# A lower bound from separate bonds, with squares for the couplings between them: one C–C σ bond and one C–N π bond of the molecule CC(=S)CC#N

The molecule C₄H₅NS (SMILES CC(=S)CC#N, with its heavy atoms numbered from the left). Bond lengths in Å: C4–C5 1.44; C5–N 1.14. We keep 4 electrons in 4 atom-centred combinations of RHF/6-31G orbitals, and freeze the other 48. They are 1 = sp(C4→C5), 2 = sp(C5→C4), 3 = p(C5), 4 = p(N). Only the Coulomb integrals (pp|qq) and the larger exchange integrals (pq|pq) are kept, and the mean field of the others is included in h.

H = Σ h_pq E_pq + ½ Σ (pq|rs) (E_pq E_rs − δ_qr E_ps), where E_pq = a†_p↑ a_q↑ + a†_p↓ a_q↓. It is defined by these rounded integrals, in units of 5 millihartree, with h_pq = h_qp and (pq|rs) = (qp|rs) = (rs|pq). Any others are zero.
h11 = −317, h22 = −404, h33 = −356, h44 = −287, h12 = −103, h23 = 1, h24 = 1, h34 = −43
(11|11) = 162, (11|22) = 104, (11|33) = 77, (11|44) = 45, (22|22) = 169, (22|33) = 128, (22|44) = 66, (33|33) = 129, (33|44) = 75, (44|44) = 149
(23|23) = 18

Proved bounds are rounded outwards, the gaps between them come from the printed numbers, and a number after “at most” is rounded up. Means, estimates and other approximate numbers below are rounded one at a time, so a list of them can miss its exact total in the last digit, and one that shows as zero may just be small. The bounds and gains that are used to compare choices come from unrounded coefficients, so a proof with rounded ones can differ from them. Choices that are combined are tuned again together, so their gains do not simply add.

The aim is to bound the lowest energy E of 4 electrons from below, while solving nothing larger than two orbitals. Write E12 for E_pq with p = 1 and q = 2, n1 = E11, T12 = E12 + E21, d1 = n1 (n1 − 1)/2 for double occupation, and |X|² = X†X.

An exchange integral K = (pq|pq) contributes −½ K n_p n_q − 2K S_p·S_q + K P_pq to H, where S_p is the spin in orbital p and P_pq = (E_pq² + E_qp²)/2 moves a pair. Between fragments, count its first term as part of the Coulomb repulsion.

## Choosing the fragments

Keep together pairs of orbitals that form bonds in the Hartree–Fock state, and give each fragment the number of electrons that it has there, rounded:
A: orbitals 1 and 2, joined by h12 = −103, with two electrons
B: orbitals 3 and 4, joined by h34 = −43, with two electrons
Solving each bond in the mean field of the rest gives occupations near m = (0.9, 1.1, 1, 1). The potential that these put on each orbital from the other fragments is (122, 185, 200.2, 113.1). Measure each fragment's excess of electrons Q, and each bond's dipole D, from them:
QA = n1 + n2 − 2, QB = n3 + n4 − 2
DA = (n1 − n2)/2 + 0.1, DB = (n3 − n4)/2

Then, with the mean field's double counting as the constant,
H = −313.3 + HA + HB + W + T23 + T24 − 36 S2·S3 + 18 P23
HA = −195 n1 − 219 n2 + 162 d1 + 169 d2 + 104 n1 n2 − 103 T12
HB = −155.8 n3 − 173.9 n4 + 129 d3 + 149 d4 + 75 n3 n4 − 43 T34
W = 76.75 QA QB + 42.5 QA DB − 31.5 QB DA − 21 DA DB

## A trial state

Each bond's lowest singlet comes from a 3 × 3 matrix. With the electrons created in the order of their orbitals, up before down, the fragments' states are close to
φA = 39|20⟩ + 50|↑↓⟩ − 50|↓↑⟩ + 47|02⟩, with ⟨HA⟩ ≈ −488.27 and ⟨DA²⟩ ≈ 0.42
φB = 33|20⟩ + 50|↑↓⟩ − 50|↓↑⟩ + 37|02⟩, with ⟨HB⟩ ≈ −314.63 and ⟨DB²⟩ ≈ 0.33
From the unrounded means, their product Φ has an energy of about −1116.18. Mixing in a little of what the couplings do to it, in amounts that are tuned numerically with the whole of H, gives
ψ = (1 + 0.05 DA DB) Φ
and summing exactly over its determinants shows that E ≤ −1116.34.

## A first bound

Each T lies between −2 and 2, so the hops between fragments contribute at least −4. Each P_pq − 2 S_p·S_q is at least −1, as its two parts act on different occupations, so the exchange contributes at least −18. W has only cross terms, and since 2xy ≥ −x² − y², it becomes a sum of squares once enough of each Q² and D² is added. What is added is subtracted from that fragment's Hamiltonian. The amounts are tuned numerically. A Q² costs nothing so long as the fragment still prefers its own number of electrons, but a D² costs its mean value, so the tuning keeps those small.

Completing squares exactly, with the last Q eliminated, confirms that
W + 112.8 QA² + 69.4 QB² + 15 DA² + 19.2 DB² ≥ 0.
Subtract from each fragment's Hamiltonian all the terms that were added for it to complete squares, and also μQ, with μ = −20, which changes nothing as the Q add up to zero. Its lowest levels with each number of electrons, rounded down, are then these.

| fragment | 0 | 1 | 2 | 3 | 4 |
| --- | --- | --- | --- | --- | --- |
| A | −491.35 | −447.24 | −494.80 | −447.44 | −492.35 |
| B | −317.60 | −303.00 | −321.39 | −302.77 | −319.00 |

Adding the lowest of each gives E ≥ −313.3 − 4 − 18 − 494.8 − 321.39 = −1151.49.

The lower bound is at most 35.15 below the upper bound. Evaluating each nonnegative part in ψ shows where that slack lies.

| part | slack |
| --- | --- |
| the bound on the hops | 4.00 |
| the bound on the exchange | 18.00 |
| the quadratic form | 12.38 |
| fragment A, above its lowest level | 0.29 |
| fragment B, above its lowest level | 0.47 |
| rounding of the total and of the rows above | 0.01 |

## What to improve

The couplings lower the energy from Φ to ψ by only about 0.16, as they act at second order, while this bound pays for them at first order. The cure is to use squares whose large part gives zero on Φ.

For the hops, it may help to use each bond's bonding and antibonding orbitals, which are nearly full and nearly empty unless the bond is stretched. Name them after the bond, with a star for antibonding. Before normalizing, simple ones are
A = (1, 1) and A* = (1, −1) on orbitals 1 and 2, with ⟨nA*⟩ ≈ 0.01 in φA
B = (1, 1) and B* = (1, −1) on orbitals 3 and 4, with ⟨nB*⟩ ≈ 0.06 in φB
Between the normalized orbitals, the hops are
T(A, B) − T(A*, B)

With the best coefficients, better squares would gain this much (computed, not proved).

| better squares for | gain |
| --- | --- |
| the hops as they stand | 3.09 |
| the hops in terms of bonding and antibonding orbitals | 3.51 |
| the exchange | 13.93 |
| the dipoles | 12.39 |

Combined with the exchange and the dipoles, the two ways of treating the hops would gain about 32.40 and 32.71 in all, when tuned together. Treat the hops in terms of bonding and antibonding orbitals, the exchange and the dipoles.

Besides rounding, two things can make a proof fall short: its tuning leaves safety margins, and it doesn't split a coupling between two fragments if either unrounded part would be under a fifth of it.

## Squares for the hops that Pauli's principle blocks

A hop τ T between two nearly full orbitals p and q can hardly act. Summing over spin, |α a_p† − τ a_q†|²/α = τ T_pq + α (2 − n_p) + (τ²/α)(2 − n_q), in which both new terms nearly vanish on Φ. Between two nearly empty orbitals, use |α a_p + τ a_q|²/α in the same way. With α tuned, and rounding up,
T(A, B) + 2(2 − nA) + 0.5(2 − nB) ≥ 0

## Squares for the charge transfer

Let [Q > 0] and [Q < 0] project on too many and too few electrons in the fragment of orbital p. Removing an electron from p either starts from Q > 0 or ends at Q < 0, so, summing over spin,
|α a_p [Q > 0] + τ a_q|²/α + |α′ a_p† [Q < 0] − τ a_q†|²/α′ = τ T_pq + α n_p [Q > 0] + (τ²/α) n_q + α′ (2 − n_p) [Q < 0] + (τ²/α′)(2 − n_q).
The terms with α and α′ act only on ionized fragments, whose levels have room to come down. A hop's coefficient can be split into a part τ for each of its ends, to use the room in both fragments. With tuned values, and rounding up,
−0.5 T(A*, B) + 8.9 nA* [QA > 0] + 0.03 nB + 2.4(2 − nA*) [QA < 0] + 0.11(2 − nB) ≥ 0
−0.5 T(A*, B) + 0.83 nB [QB > 0] + 0.31 nA* + 9.9(2 − nB) [QB < 0] + 0.03(2 − nA*) ≥ 0

## Squares for the exchange

The spin S_p of one orbital in a bond turns the bond's singlet into its triplet. So does the anti-Hermitian spin current S_pq − S_qp, where S_pq = ½ a_p† σ a_q with σ the Pauli matrices. A combination Y of the two annihilates the singlet if, apart from its sign, the current's coefficient is the covalent amplitude divided by the sum of the ionic ones. Rounding that gives
Y2 = S2 + 0.58(S12 − S21)
Y3 = S3 − 0.71(S34 − S43)

For a spin S_r in another fragment, summing over components, |α Y_p + ½ τ S_r|²/α = τ S_p·S_r + α |Y_p|² + (τ²/4α) S_r², and α can grow until an excited level of p's fragment comes down to its ground state. With tuned values, and rounding up,
−27 S2·S3 + 161|Y2|² + 1.14 S3² ≥ 0
−9 S2·S3 + 38|Y3|² + 0.54 S2² ≥ 0

Removing a pair from orbital p, with b_p = a_p↓ a_p↑, either starts from Q > 0 in its fragment or ends at Q < −1. With brackets for the projectors on these, and e_p = 1 − n_p + d_p for an empty orbital, the squares |α b_p [Q > 0] + τ b_q|²/α + |α′ b_p† [Q < −1] + τ b_q†|²/α′ give, after rounding up,
18 P23 + 119 d2 [QA > 0] + 2.73 d3 + 234 e2 [QA < −1] + 1.39 e3 ≥ 0

## Squares for the dispersion

Give half of each product of two dipoles to each of its bonds. The terms of W with a dipole are then Σ D V, where the fields are
VA = −31.5 QB − 10.5 DB
VB = 42.5 QA − 10.5 DA
D doesn't vanish on a bond's state φ, but the anti-Hermitian current E_pq − E_qp excites φ in nearly the same way. So R = D + y (E_pq − E_qp) nearly annihilates it, when y minimizes the length of Rφ:
RA = DA − 0.43(E12 − E21), with ⟨|RA|²⟩ ≈ 0.001 in φA
RB = DB − 0.35(E34 − E43), with ⟨|RB|²⟩ ≈ 0.002 in φB
The current drops out of the cross term of the square w |R + V/2w|² = w |R|² + D V + V²/4w, because it commutes with V. That replaces D V by −V²/4w, a polarization energy, and subtracts w |R|² from the bond's Hamiltonian. So w can grow until that brings one of the bond's other levels down to φ. Tuning all the coefficients together gives w = 64.2 for A and w = 47.6 for B. What is left of W is its terms with two Q, which we call W′.

## The improved bound

Completing squares exactly, with the last Q eliminated, confirms that
W′ − VA²/256.8 − VB²/190.4 + 51.4 QA² + 63.8 QB² + DA² + 0.7 DB² ≥ 0.
Subtract from each fragment's Hamiltonian all the terms that were added for it to complete squares, and also μQ, with μ = −18, which changes nothing as the Q add up to zero. Its lowest levels with each number of electrons, rounded down, are then these.

| fragment | 0 | 1 | 2 | 3 | 4 |
| --- | --- | --- | --- | --- | --- |
| A | −485.12 | −479.50 | −489.13 | −486.19 | −388.68 |
| B | −313.61 | −315.09 | −316.40 | −315.11 | −305.05 |

Adding the lowest of each gives E ≥ −313.3 − 489.13 − 316.4 = −1118.83.

The lower bound is at most 2.49 below the upper bound. Evaluating each nonnegative part in ψ shows where that slack lies.

| part | slack |
| --- | --- |
| the squares for T(A, B) | 0.06 |
| the squares for T(A*, B) | 0.13 |
| the squares for S2·S3 | 0.81 |
| the squares for P23 | 0.65 |
| the square with RA | 0.08 |
| the square with RB | 0.20 |
| the quadratic form | 0.27 |
| fragment A, above its lowest level | 0.12 |
| fragment B, above its lowest level | 0.16 |
| rounding of the total and of the rows above | 0.01 |

## Result

So −1118.83 ≤ E ≤ −1116.34 is proved for this Hamiltonian. The window is 2.49 wide (about 12 millihartree). Diagonalizing in floating point gives E ≈ −1116.80, which isn't part of the proof.

# The same method for one C–C σ bond and one C–N π bond of the molecule CC(=S)CC#N with its C4–C5 bond stretched to 1.70 Å

The molecule C₄H₅NS (SMILES CC(=S)CC#N, with its heavy atoms numbered from the left), with its C4–C5 bond stretched from 1.44 to 1.70 Å. Bond lengths in Å: C5–N 1.14. We keep 4 electrons in 4 atom-centred combinations of RHF/6-31G orbitals, and freeze the other 48. They are 1 = sp(C4→C5), 2 = sp(C5→C4), 3 = p(C5), 4 = p(N). Only the Coulomb integrals (pp|qq) and the larger exchange integrals (pq|pq) are kept, and the mean field of the others is included in h.

H = Σ h_pq E_pq + ½ Σ (pq|rs) (E_pq E_rs − δ_qr E_ps), where E_pq = a†_p↑ a_q↑ + a†_p↓ a_q↓. It is defined by these rounded integrals, in units of 5 millihartree, with h_pq = h_qp and (pq|rs) = (qp|rs) = (rs|pq). Any others are zero.
h11 = −289, h22 = −396, h33 = −345, h44 = −284, h12 = −66, h23 = 1, h34 = −41
(11|11) = 148, (11|22) = 89, (11|33) = 68, (11|44) = 41, (22|22) = 156, (22|33) = 123, (22|44) = 64, (33|33) = 128, (33|44) = 75, (44|44) = 150
(23|23) = 17

The aim is to bound the lowest energy E of 4 electrons from below, while solving nothing larger than two orbitals.

## Choosing the fragments

Keep together pairs of orbitals that form bonds in the Hartree–Fock state, and give each fragment the number of electrons that it has there, rounded:
A: orbitals 1 and 2, joined by h12 = −66, with two electrons
B: orbitals 3 and 4, joined by h34 = −41, with two electrons
Solving each bond in the mean field of the rest gives occupations near m = (0.8, 1.2, 1, 1). The potential that these put on each orbital from the other fragments is (109, 178.5, 191.8, 109.6). Measure each fragment's excess of electrons Q, and each bond's dipole D, from them:
QA = n1 + n2 − 2, QB = n3 + n4 − 2
DA = (n1 − n2)/2 + 0.2, DB = (n3 − n4)/2

Then, with the mean field's double counting as the constant,
H = −301.4 + HA + HB + W + T23 − 34 S2·S3 + 17 P23
HA = −180 n1 − 217.5 n2 + 148 d1 + 156 d2 + 89 n1 n2 − 66 T12
HB = −153.2 n3 − 174.4 n4 + 128 d3 + 150 d4 + 75 n3 n4 − 41 T34
W = 71.875 QA QB + 38.75 QA DB − 34.75 QB DA − 23.5 DA DB

## A trial state

Each bond's lowest singlet comes from a 3 × 3 matrix. With the electrons created in the order of their orbitals, up before down, the fragments' states are close to
φA = 32|20⟩ + 50|↑↓⟩ − 50|↓↑⟩ + 49|02⟩, with ⟨HA⟩ ≈ −415.27 and ⟨DA²⟩ ≈ 0.38
φB = 32|20⟩ + 50|↑↓⟩ − 50|↓↑⟩ + 37|02⟩, with ⟨HB⟩ ≈ −308.89 and ⟨DB²⟩ ≈ 0.32
From the unrounded means, their product Φ has an energy of about −1025.52. Mixing in a little of what the couplings do to it, in amounts that are tuned numerically with the whole of H, gives
ψ = (1 + 0.07 DA DB) Φ
and summing exactly over its determinants shows that E ≤ −1025.74.

## A first bound

Each T lies between −2 and 2, so the hops between fragments contribute at least −2. Each P_pq − 2 S_p·S_q is at least −1, as its two parts act on different occupations, so the exchange contributes at least −17.

Completing squares exactly, with the last Q eliminated, confirms that
W + 84.2 QA² + 65.2 QB² + 19.3 DA² + 21.8 DB² ≥ 0.
Subtract from each fragment's Hamiltonian all the terms that were added for it to complete squares, and also μQ, with μ = −26, which changes nothing as the Q add up to zero. Its lowest levels with each number of electrons, rounded down, are then these.

| fragment | 0 | 1 | 2 | 3 | 4 |
| --- | --- | --- | --- | --- | --- |
| A | −389.58 | −382.21 | −423.01 | −396.94 | −420.58 |
| B | −312.80 | −302.80 | −316.55 | −288.06 | −286.00 |

Adding the lowest of each gives E ≥ −301.4 − 2 − 17 − 423.01 − 316.55 = −1059.96.

The lower bound is at most 34.22 below the upper bound.

| part | slack |
| --- | --- |
| the bound on the hops | 2.00 |
| the bound on the exchange | 17.00 |
| the quadratic form | 14.05 |
| fragment A, above its lowest level | 0.49 |
| fragment B, above its lowest level | 0.67 |
| rounding of the total and of the rows above | 0.01 |

## What to improve

The couplings lower the energy from Φ to ψ by only about 0.22, as they act at second order, while this bound pays for them at first order.

For the hops, it may help to use each bond's bonding and antibonding orbitals, which are nearly full and nearly empty unless the bond is stretched. Before normalizing, simple ones are
A = (3, 4) and A* = (4, −3) on orbitals 1 and 2, with ⟨nA*⟩ ≈ 0.03 in φA
B = (1, 1) and B* = (1, −1) on orbitals 3 and 4, with ⟨nB*⟩ ≈ 0.07 in φB
Between the normalized orbitals, the hops are
(4/√50) T(A, B) + (4/√50) T(A, B*) − (3/√50) T(A*, B) − (3/√50) T(A*, B*)

With the best coefficients, better squares would gain this much (computed, not proved).

| better squares for | gain |
| --- | --- |
| the hops as they stand | 1.58 |
| the hops in terms of bonding and antibonding orbitals | 1.61 |
| the exchange | 12.25 |
| the dipoles | 13.96 |

Combined with the exchange and the dipoles, the two ways of treating the hops would gain about 30.65 and 30.64 in all, when tuned together. Treat the hops as they stand, the exchange and the dipoles.

## Squares for the charge transfer

With tuned values, and rounding up,
T23 + 10 n3 [QB > 0] + 0.1 n2 + 10(2 − n3) [QB < 0] + 0.1(2 − n2) ≥ 0

## Squares for the exchange

The spin S_p of one orbital in a bond turns the bond's singlet into its triplet. So does the anti-Hermitian spin current S_pq − S_qp, where S_pq = ½ a_p† σ a_q with σ the Pauli matrices. A combination Y of the two annihilates the singlet if, apart from its sign, the current's coefficient is the covalent amplitude divided by the sum of the ionic ones. Rounding that gives
Y2 = S2 + 0.62(S12 − S21)
Y3 = S3 − 0.72(S34 − S43)

With tuned values, and rounding up,
−23 S2·S3 + 92|Y2|² + 1.44 S3² ≥ 0
−11 S2·S3 + 41|Y3|² + 0.74 S2² ≥ 0

Removing a pair from orbital p, with b_p = a_p↓ a_p↑, either starts from Q > 0 in its fragment or ends at Q < −1. With brackets for the projectors on these, and e_p = 1 − n_p + d_p for an empty orbital, the squares |α b_p [Q > 0] + τ b_q|²/α + |α′ b_p† [Q < −1] + τ b_q†|²/α′ give
13 P23 + 64 d2 [QA > 0] + 2.65 d3 + 126 e2 [QA < −1] + 1.35 e3 ≥ 0
4 P23 + 28 d3 [QB > 0] + 0.58 d2 + 30 e3 [QB < −1] + 0.54 e2 ≥ 0

## Squares for the dispersion

The terms of W with a dipole are then Σ D V, where the fields are
VA = −34.75 QB − 11.75 DB
VB = 38.75 QA − 11.75 DA
D doesn't vanish on a bond's state φ, but the anti-Hermitian current E_pq − E_qp excites φ in nearly the same way. So R = D + y (E_pq − E_qp) nearly annihilates it, when y minimizes the length of Rφ:
RA = DA − 0.39(E12 − E21), with ⟨|RA|²⟩ ≈ 0.003 in φA
RB = DB − 0.34(E34 − E43), with ⟨|RB|²⟩ ≈ 0.003 in φB
Tuning all the coefficients together gives w = 57.5 for A and w = 42 for B.

## The improved bound

Completing squares exactly, with the last Q eliminated, confirms that
W′ − VA²/230 − VB²/168 + 57.2 QA² + 49.9 QB² + 1.4 DA² + DB² ≥ 0.
Subtract from each fragment's Hamiltonian all the terms that were added for it to complete squares, and also μQ, with μ = −28, which changes nothing as the Q add up to zero. Its lowest levels with each number of electrons, rounded down, are then these.

| fragment | 0 | 1 | 2 | 3 | 4 |
| --- | --- | --- | --- | --- | --- |
| A | −413.90 | −413.04 | −416.90 | −416.00 | −374.94 |
| B | −306.95 | −309.44 | −310.88 | −308.73 | −271.45 |

Adding the lowest of each gives E ≥ −301.4 − 416.9 − 310.88 = −1029.18.

The lower bound is at most 3.44 below the upper bound.

| part | slack |
| --- | --- |
| the squares for T23 | 0.20 |
| the squares for S2·S3 | 1.06 |
| the squares for P23 | 0.85 |
| the square with RA | 0.22 |
| the square with RB | 0.27 |
| the quadratic form | 0.35 |
| fragment A, above its lowest level | 0.23 |
| fragment B, above its lowest level | 0.25 |
| rounding of the total and of the rows above | 0.01 |

## Result

So −1029.18 ≤ E ≤ −1025.74 is proved for this Hamiltonian. The window is 3.44 wide (about 17 millihartree). Diagonalizing in floating point gives E ≈ −1026.32, which isn't part of the proof.

# The same method for one C–C σ bond and one C–N π bond of the molecule CC(=S)CC#N with its C4–C5 bond stretched to 2.90 Å

The molecule C₄H₅NS (SMILES CC(=S)CC#N, with its heavy atoms numbered from the left), with its C4–C5 bond stretched from 1.44 to 2.90 Å. Bond lengths in Å: C5–N 1.14. We keep 4 electrons in 4 atom-centred combinations of RHF/6-31G orbitals, and freeze the other 48. They are 1 = p(C4→C5), 2 = sp(C5→C4), 3 = p(C5), 4 = p(N). Only the Coulomb integrals (pp|qq) and the larger exchange integrals (pq|pq) are kept, and the mean field of the others is included in h.

H = Σ h_pq E_pq + ½ Σ (pq|rs) (E_pq E_rs − δ_qr E_ps), where E_pq = a†_p↑ a_q↑ + a†_p↓ a_q↓. It is defined by these rounded integrals, in units of 5 millihartree, with h_pq = h_qp and (pq|rs) = (qp|rs) = (rs|pq). Any others are zero.
h11 = −183, h22 = −350, h33 = −314, h44 = −270, h12 = −17, h34 = −41
(11|11) = 114, (11|22) = 49, (11|33) = 40, (11|44) = 29, (22|22) = 125, (22|33) = 109, (22|44) = 59, (33|33) = 126, (33|44) = 74, (44|44) = 150
(23|23) = 16

The aim is to bound the lowest energy E of 4 electrons from below, while solving nothing larger than two orbitals.

## Choosing the fragments

Keep together pairs of orbitals that form bonds in the Hartree–Fock state, and give each fragment the number of electrons that it has there, rounded:
A: orbitals 1 and 2, joined by h12 = −17, with two electrons
B: orbitals 3 and 4, joined by h34 = −41, with two electrons
Solving each bond in the mean field of the rest gives occupations near m = (0.5, 1.5, 0.9, 1.1). The potential that these put on each orbital from the other fragments is (67.9, 155.8, 171.5, 103). Measure each fragment's excess of electrons Q, and each bond's dipole D, from them:
QA = n1 + n2 − 2, QB = n3 + n4 − 2
DA = (n1 − n2)/2 + 0.5, DB = (n3 − n4)/2 + 0.1

Then, with the mean field's double counting as the constant,
H = −267.65 + HA + HB + W − 32 S2·S3 + 16 P23
HA = −115.1 n1 − 194.2 n2 + 114 d1 + 125 d2 + 49 n1 n2 − 17 T12
HB = −142.5 n3 − 167 n4 + 126 d3 + 150 d4 + 74 n3 n4 − 41 T34
W = 57.25 QA QB + 26.5 QA DB − 45.5 QB DA − 31 DA DB

## A trial state

Each bond's lowest singlet comes from a 3 × 3 matrix. With the electrons created in the order of their orbitals, up before down, the fragments' states are close to
φA = 7|20⟩ + 36|↑↓⟩ − 36|↓↑⟩ + 50|02⟩, with ⟨HA⟩ ≈ −287.58 and ⟨DA²⟩ ≈ 0.27
φB = 31|20⟩ + 50|↑↓⟩ − 50|↓↑⟩ + 38|02⟩, with ⟨HB⟩ ≈ −291.94 and ⟨DB²⟩ ≈ 0.32
From the unrounded means, their product Φ has an energy of about −847.19. Mixing in a little of what the couplings do to it, in amounts that are tuned numerically with the whole of H, gives
ψ = (1 + 0.14 DA DB) Φ
and summing exactly over its determinants shows that E ≤ −847.65.

## A first bound

Each P_pq − 2 S_p·S_q is at least −1, as its two parts act on different occupations, so the exchange contributes at least −16.

Completing squares exactly, with the last Q eliminated, confirms that
W + 43.5 QA² + 56.4 QB² + 36.8 DA² + 24.9 DB² ≥ 0.
Subtract from each fragment's Hamiltonian all the terms that were added for it to complete squares, and also μQ, with μ = −36, which changes nothing as the Q add up to zero. Its lowest levels with each number of electrons, rounded down, are then these.

| fragment | 0 | 1 | 2 | 3 | 4 |
| --- | --- | --- | --- | --- | --- |
| A | −255.20 | −279.69 | −298.05 | −295.46 | −294.80 |
| B | −297.85 | −295.77 | −300.71 | −246.19 | −200.85 |

Adding the lowest of each gives E ≥ −267.65 − 16 − 298.05 − 300.71 = −882.41.

The lower bound is at most 34.76 below the upper bound.

| part | slack |
| --- | --- |
| the bound on the exchange | 16.00 |
| the quadratic form | 17.19 |
| fragment A, above its lowest level | 0.64 |
| fragment B, above its lowest level | 0.93 |

## What to improve

The couplings lower the energy from Φ to ψ by only about 0.46, as they act at second order, while this bound pays for them at first order.

With the best coefficients, better squares would gain this much (computed, not proved).

| better squares for | gain |
| --- | --- |
| the exchange | 10.61 |
| the dipoles | 15.44 |

Treat the exchange and the dipoles. Together they could gain about 26.32.

## Squares for the exchange

The spin S_p of one orbital in a bond turns the bond's singlet into its triplet. So does the anti-Hermitian spin current S_pq − S_qp, where S_pq = ½ a_p† σ a_q with σ the Pauli matrices. A combination Y of the two annihilates the singlet if, apart from its sign, the current's coefficient is the covalent amplitude divided by the sum of the ionic ones. Rounding that gives
Y3 = S3 − 0.72(S34 − S43)

With tuned values, and rounding up,
−32 S2·S3 + 39|Y3|² + 6.57 S2² ≥ 0

Removing a pair from orbital p, with b_p = a_p↓ a_p↑, either starts from Q > 0 in its fragment or ends at Q < −1. With brackets for the projectors on these, and e_p = 1 − n_p + d_p for an empty orbital, the squares |α b_p [Q > 0] + τ b_q|²/α + |α′ b_p† [Q < −1] + τ b_q†|²/α′ give
16 P23 + 67.6 d3 [QB > 0] + 3.79 d2 + 33.8 e3 [QB < −1] + 7.58 e2 ≥ 0

## Squares for the dispersion

The terms of W with a dipole are then Σ D V, where the fields are
VA = −45.5 QB − 15.5 DB
VB = 26.5 QA − 15.5 DA
D doesn't vanish on a bond's state φ, but the anti-Hermitian current E_pq − E_qp excites φ in nearly the same way. So R = D + y (E_pq − E_qp) nearly annihilates it, when y minimizes the length of Rφ:
RA = DA − 0.29(E12 − E21), with ⟨|RA|²⟩ ≈ 0.036 in φA
RB = DB − 0.34(E34 − E43), with ⟨|RB|²⟩ ≈ 0.002 in φB
Tuning all the coefficients together gives w = 37.6 for A and w = 41.6 for B.

## The improved bound

Completing squares exactly, with the last Q eliminated, confirms that
W′ − VA²/150.4 − VB²/166.4 + 41.7 QA² + 45.9 QB² + 3.2 DA² + 4.2 DB² ≥ 0.
Subtract from each fragment's Hamiltonian all the terms that were added for it to complete squares, and also μQ, with μ = −36, which changes nothing as the Q add up to zero. Its lowest levels with each number of electrons, rounded down, are then these.

| fragment | 0 | 1 | 2 | 3 | 4 |
| --- | --- | --- | --- | --- | --- |
| A | −256.58 | −281.01 | −294.92 | −294.51 | −292.39 |
| B | −289.86 | −292.21 | −293.48 | −292.67 | −226.66 |

Adding the lowest of each gives E ≥ −267.65 − 294.92 − 293.48 = −856.05.

The lower bound is at most 8.40 below the upper bound.

| part | slack |
| --- | --- |
| the squares for S2·S3 | 2.50 |
| the squares for P23 | 1.91 |
| the square with RA | 1.55 |
| the square with RB | 0.19 |
| the quadratic form | 1.31 |
| fragment A, above its lowest level | 0.74 |
| fragment B, above its lowest level | 0.20 |

## Result

So −856.05 ≤ E ≤ −847.65 is proved for this Hamiltonian. The window is 8.40 wide (about 42 millihartree). Diagonalizing in floating point gives E ≈ −848.48, which isn't part of the proof.